Temple and Schur bounds for Cu₂CrNi as a square with coupled diagonals

Sites 1, 3 are Cu²⁺ (s = 1/2); site 2 is Cr³⁺ (s = 3/2); site 4 is Ni²⁺ (s = 1). H = Σ J Sᵢ·Sⱼ over 6 bonds (model values, cm⁻¹):
J = 40 on 1–4, 3–4
J = 30 on 1–3
J = 20 on 2–4
J = 10 on 1–2, 2–3
Bound E(S), the lowest energy of total spin S, and find the ground state's spin.

Bounds are rounded outwards (lower ones down, upper ones up), and the terms of Schur's sum are rounded up. Errors and differences come from the printed numbers.

With S(…) summing spins, H is H₀ = 30 S₁·S₃ + 40 S(1,3)·S₄ + 10 S(1,3,4)·S₂ plus V = 10 S₂·S₄. If S(1,3) and S(1,3,4) have spins a and b, H₀ has Kambe's levels ε = −5 a(a+1) + 15 b(b+1) + 5 S(S+1) − 81.25. Also 10 S₂·S₄ ≥ −10×1×(3/2 + 1) = −25.

By Weyl, a sector's nth level is at least its nth ε − 25; ρ is this bound for n = 2. Its first Kambe state has ⟨H⟩ = η ≥ E, where each bond of V adds J × projection factors × the dot product of the groups it joins. V's squared elements w to other states follow from 6j symbols, and only nonzero ones are listed. Temple gives E ≥ η − Σw/(ρ − η) if η < ρ. The Schur complement gives E ≥ L if L < ρ and Σ w/(ε − 25 − L) ≤ η − L.

S = 3/2, 4 multiplets: (a, b) = (1, 0) at ε = −72.5, (1, 1) at −42.5, (0, 1) at −32.5, (1, 2) at 17.5.
  η = −72.5 + 0 = −72.5, and ρ = −67.5.
  To (1, 1) at −42.5: w = 10²×5/2 = 250
  Temple: E ≥ −72.5 − 250/5 ≥ −122.50, worse than Weyl's −97.5.
  Schur: L = −86.01 works, as 250/18.51 ≤ 13.507 ≤ 13.51.

S = 1/2, 3 multiplets: (a, b) = (1, 1) at ε = −57.5, (0, 1) at −47.5, (1, 2) at 2.5.
  η = −57.5 + 10×(1/2)×(−5/2) = −70, and ρ = −72.5.
  To (1, 2) at 2.5: w = 10²×5/16 = 31.25
  Temple fails, as η ≥ ρ.
  Schur: L = −72.51 works, as 31.25/50.01 ≤ 0.625 ≤ 2.51. Only L < ρ stops L from rising, although V doesn't couple the first state to the second.

Diagonalization certifies −80.391 ≤ E(3/2) ≤ −80.390. Errors from that upper end, relative to η − E ≈ −72.5 + 80.39 = 7.89, with Schur and Ritz keeping the lowest Kambe states exactly:
  Weyl: ≥ −97.5 (217%)
  Temple: ≥ −122.50 (534%)
  1 state: ≥ −86.01 (71%), ≤ −72.5 (100%)
  2 to 3 states: ≥ −80.424 (0.43%), ≤ −80.15 (3.0%)
Second-order perturbation theory, −72.5 − 250/30 ≈ −80.83, is too low by 5.6% of η − E.

For other spins Weyl gives E(5/2) ≥ −42.5 from (1, 1), E(7/2) ≥ 52.5 from (1, 2). So S = 3/2 is lowest, by between −72.51 + 80.39 = 7.88 and −70 + 80.391 = 10.391 cm⁻¹.